Building the Kantorovich potential of six electrons on 12 sites of a triangular lattice

A finite lattice model has six electrons, at most one per site. Along two unit vectors at 60°, the sites are A (3,0), B (1,1), C (2,1), D (3,1), E (0,2), F (1,2), G (2,2), H (3,2), J (0,3), K (1,3), L (0,4), M (1,4):

      A
   B C D
  E F G H
   J K
    L M

The Coulomb pair energy 36/r is rounded to w = 36, 21, 18, 14, 12, 10, 10 at squared distances r² = 1, 3, 4, 7, 9, 12, 13. The mean occupations are ρ = A 0.8, B 0.4, C 0.3, D 0.2, E 0.2, F 0.3, G 0.5, H 0.7, J 0.8, K 0.9, L 0.5, M 0.4. A plan is a mixture of configurations (lists of occupied sites) with these means, and V is the least mean repulsion of any plan. No quantum state with these occupations has less.

The pair energies are
   B  C  D  E  F  G  H  J  K  L  M
A 21 36 36 14 18 21 18 12 14 10 10
B    36 18 36 36 21 14 21 18 14 12
C       36 21 36 36 21 18 21 14 14
D          14 21 36 36 14 18 12 14
E             36 18 12 36 21 18 14
F                36 18 36 36 21 18
G                   36 21 36 18 21
H                      14 21 14 18
J                         36 36 21
K                            36 36
L                               36

Given any potential u on the sites, call a configuration's repulsion minus its sum of u its net energy. If c is the lowest of the 924 net energies, averaging gives V ≥ c + Σ u_i ρ_i. Start from the Hartree potential Σ_{j≠i} w_ij ρ_j, rounded: u = A 89, B 114, C 144, D 138, E 125, F 161, G 149, H 104, J 123, K 137, L 125, M 118. The lowest is CDEFLM, with c = 325 − 144 − 138 − 125 − 161 − 125 − 118 = −486, so V ≥ −486 + 739.6 = 253.6.

If every lowest configuration has at most k electrons in a set S, but ρ(S) > k, raising u on S by δ gains δ(ρ(S) − k), until a fuller configuration ties. Each step scans many sets for an S with a large gain. It lists the configurations that are lowest, then one that ties with them soonest and its present net energy.
1. S = ABHJK has ρ = 3.6 but gets none from CDEFLM. BDFHJM has 3 there, at 311 − 114 − 138 − 161 − 104 − 123 − 118 = −447, so δ = 39/3 = 13. Now u = (102, 127, 144, 138, 125, 161, 149, 117, 136, 150, 125, 118), c = −486, V ≥ 300.4.
2. S = AGHJK has ρ = 3.7 but gets at most 2 from BDFHJM, CDEFLM. ABGHJM has 4 there, at 281 − 102 − 127 − 149 − 117 − 136 − 118 = −468, so δ = 18/2 = 9. Now u = (111, 127, 144, 138, 125, 161, 158, 126, 145, 159, 125, 118), c = −504, V ≥ 315.7.
3. S = ACFJKLM has ρ = 4 but gets 3 from ABGHJM, BDFHJM. ABFHJM has 4 there, at 287 − 111 − 127 − 161 − 126 − 145 − 118 = −501, so δ = 3. Now u = (114, 127, 147, 138, 125, 164, 158, 126, 148, 162, 128, 121), c = −513, V ≥ 318.7.
4. S = CGJKL has ρ = 3 but gets at most 2 from ABFHJM, ABGHJM, AFGHJM, BDFHJM. ABGHJK has 3 there, at 324 − 114 − 127 − 158 − 126 − 148 − 162 = −511, so δ = 2. Now u = (114, 127, 149, 138, 125, 164, 160, 126, 150, 164, 130, 121), c = −517, V ≥ 320.7.
5. S = JKL has ρ = 2.2 but gets at most 2 from ABGHJK, ABGHJM, ACEHKL, AFGHJM, BDGJKM, CDEHKL. BDGJKL has 3 there, at 355 − 127 − 138 − 160 − 150 − 164 − 130 = −514, so δ = 3. Now u = (114, 127, 149, 138, 125, 164, 160, 126, 153, 167, 133, 121), c = −523, V ≥ 321.3.
6. S = ACFGJKLM has ρ = 4.5 but gets at most 4 from ABGHJK, ACEHKL, BDGJKL, BDGJKM, CDEHKL. ABGJKM has 5 there, at 321 − 114 − 127 − 160 − 153 − 167 − 121 = −521, so δ = 2. Now u = (116, 127, 151, 138, 125, 166, 162, 126, 155, 169, 135, 123), c = −531, V ≥ 322.3.
7. S = FHKM has ρ = 2.3 but gets at most 2 from ABGHJK, ABGJKM, ACEHKL, ACHJKL, AFGHJL, BDGJKL, BDGJKM. ABFHKL has 3 there, at 309 − 116 − 127 − 166 − 126 − 169 − 135 = −530, so δ = 1. Now u = (116, 127, 151, 138, 125, 167, 162, 127, 155, 170, 135, 124), c = −533, V ≥ 322.6.

The lowest configurations can now be mixed into ρ, and such a plan attains the bound:
probability | configuration | repulsion | sum of u
0.3 | ACHJKL | 321 | 854
0.2 | AEFHKL | 307 | 840
0.2 | BDGJKM | 343 | 876
0.1 | ABGHJK | 324 | 857
0.1 | ABGJKM | 321 | 854
0.1 | AFGHJM | 318 | 851
Hence V = 0.3·321 + 0.2·307 + 0.2·343 + 0.1·324 + 0.1·321 + 0.1·318 = 322.6, which is 47.28 below the mean field, Σ_{i<j} w_ij ρ_i ρ_j = 369.88. Relative to that 47.28, the gap was 146% initially, 15% after step 2, 4.0% after step 4 and 0.63% after step 6.

Since c doesn't depend on ρ, the same u is a tangent bound for every other density:
charge moved | tangent bound | exact | an optimal plan
0.1 from A to L | 322.6 + 0.1·19 = 324.5 | 325.1 | 0.2 ACHJKL + 0.1 ABGJKM + 0.1 AEFHKL + 0.1 AEGHKL + 0.1 AFGHJL + 0.1 AFHJKM + 0.1 BCHJKM + 0.1 BDGJKL + 0.1 BDGJKM
0.2 from C to B | 322.6 − 0.2·24 = 317.8 | 317.9 | 0.2 ABHJKM + 0.2 AEFHKL + 0.1 ABGHJK + 0.1 ABGJKM + 0.1 ACHJKL + 0.1 AFGHJL + 0.1 BDGJKL + 0.1 BDGJKM
0.3 from B to M | 322.6 − 0.3·3 = 321.7 | 326.8 | 0.2 ACHJKM + 0.2 AFHJKM + 0.2 AGHJKL + 0.1 AEGHKL + 0.1 AFGJLM + 0.1 BDGJKM + 0.1 CDEKLM
0.3 from C to D | 322.6 − 0.3·13 = 318.7 | 322.2 | 0.2 ADFJKM + 0.2 AEGHKL + 0.2 BDHJKL + 0.1 ABGHJK + 0.1 ABHJKM + 0.1 ADGJKL + 0.1 AFGHJM